Bounds on the charge gap of a C₁₂H₁₀ hydrocarbon with one square and one pentagon in the Hubbard model

The molecule is C₁₂H₁₀, with the SMILES C=CC1=CC(C2=CC=C2)=CC1=C. Its 12 carbons, numbered in that order, have one π orbital each, and the 13 bonds are 1–2–…–9, 10–11–12, 3–11, 5–10 and 6–9. The Hamiltonian is H = −t Σ hᵢⱼ + U Σ nᵢ↑nᵢ↓, where hᵢⱼ = Σσ (c†ᵢσ cⱼσ + h.c.) hops along a bond. Here t = 1 and U = 1, so energies are in units of t.

E(N) is the lowest energy of this finite lattice model with N π electrons and any spin. We bound Δ = E(13) + E(11) − 2E(12), the model's ionization energy less its electron affinity.

Bounds are rounded outwards (lower ones down, upper ones up). Differences and percentages come from the printed numbers.

The Hückel levels are −2.398, −2.023, −1.298, −1.066, −0.488, 0 (twice), 0.318, 1.025, 1.611, 2.053 and 2.267, so 12 free electrons leave an open shell, with two in the two orbitals at 0.

energy | N = 11 | N = 12 | N = 13 | second difference
free electrons | −14.546 | −14.546 | −14.546 | 0.000
least interaction energy | 0 | 0 | 1 | 1
best determinant found (upper bounds) | −12.099 | −11.757 | −11.141 | 0.274
Lanczos vector (upper bounds) | −12.296 | −11.963 | −11.351 | 0.279

The Lanczos vectors have spins 1/2, 0 and 1/2. To prove Δ > 0, lower bounds on E(11) and E(13) must add up to more than 2×(−11.963) = −23.926. For each N we minimize ⟨H⟩ over moments for which ⟨A†B⟩ is a positive semidefinite matrix and ⟨A†(Σnᵢ − N)⟩ = 0, averaging over the symmetry (7↔9), and verify the dual solution in interval arithmetic. For N = 11 and 13 every multiplet has a member with total Sᶻ = ½, so that is fixed too. Rung 0 draws A and B from 1, cᵢσ, nᵢ, nᵢ↑nᵢ↓, cᵢ↑cᵢ↓ and the spins Sᵢ, and each later rung adds a family, all together with adjoints, spin-rotated images and i ↔ j.

rung | added | most moments | seconds | E(11) ≥ | E(12) ≥ | E(13) ≥ | Δ ≥ | Δ ≤
0 | – | 758 | 2.0 | −14.522 | −14.499 | −13.546 | −4.142 | 5.351
1 | nᵢ↓cᵢ↑ on the 12 atoms | 1092 | 3.0 | −12.628 | −12.339 | −11.709 | −0.411 | 1.031
2 | Sᶻᵢcⱼ↑ + S⁻ᵢcⱼ↓ on the 13 bonds | 2376 | 19 | −12.445 | −12.112 | −11.513 | −0.032 | 0.577
3 | c†ⱼ↓cᵢ↑cᵢ↓ on the 13 bonds | 4343 | 100 | −12.429 | −12.103 | −11.499 | −0.002 | 0.559

No rung decides the sign of Δ, which the trial states put at 0.279. The last brackets on the three energies are 0.133, 0.140 and 0.148 wide, which makes that on Δ 0.561 wide, or 201% of the trial states' |Δ|.

Rung 2 gives these bounds when it is told less about the sector.

rung 2 with | E(11) ≥ | E(12) ≥ | E(13) ≥ | Δ ≥ | Δ ≤
no condition on Sᶻ | −12.476 | −12.112 | −11.533 | −0.083 | 0.577
only ⟨Σnᵢ⟩ = N | −12.476 | −12.112 | −11.533 | −0.083 | 0.577

These are some of the last rung's uncertified moments, with the symmetry-averaged trial states' in brackets.

moment | N = 11 | N = 12 | N = 13
⟨n₁⟩ | 0.982 (1.002) | 1.016 (1.014) | 1.048 (1.034)
⟨n₂⟩ | 0.987 (0.995) | 0.998 (0.998) | 1.008 (1.002)
⟨n₃⟩ | 1.003 (1.022) | 1.038 (1.038) | 1.075 (1.064)
⟨n₄⟩ | 1.012 (1.033) | 1.039 (1.042) | 1.077 (1.061)
⟨n₅⟩ | 0.980 (0.984) | 1.024 (1.022) | 1.072 (1.071)
⟨n₆⟩ | 0.813 (0.742) | 0.964 (0.959) | 1.107 (1.150)
⟨n₇⟩ | 0.893 (0.983) | 0.985 (0.999) | 1.076 (1.013)
Σ⟨nᵢ↑nᵢ↓⟩ | 1.825 (2.027) | 2.193 (2.343) | 2.768 (2.963)

For other values of U rung 2 gives:

U | E(11) | E(12) | E(13) | Δ ≥ | trial Δ | Δ ≤
2 | [−10.876, −10.487] | [−10.166, −9.853] | [−8.978, −8.619] | −0.148 | 0.600 | 1.226
4 | [−8.801, −8.045] | [−7.433, −6.894] | [−4.897, −4.285] | 0.090 | 1.458 | 2.536
8 | [−6.712, −5.720] | [−4.574, −4.043] | [1.243, 2.081] | 2.617 | 4.447 | 5.509
16 | [−5.167, −4.122] | [−2.462, −2.136] | [10.825, 11.754] | 9.930 | 11.904 | 12.556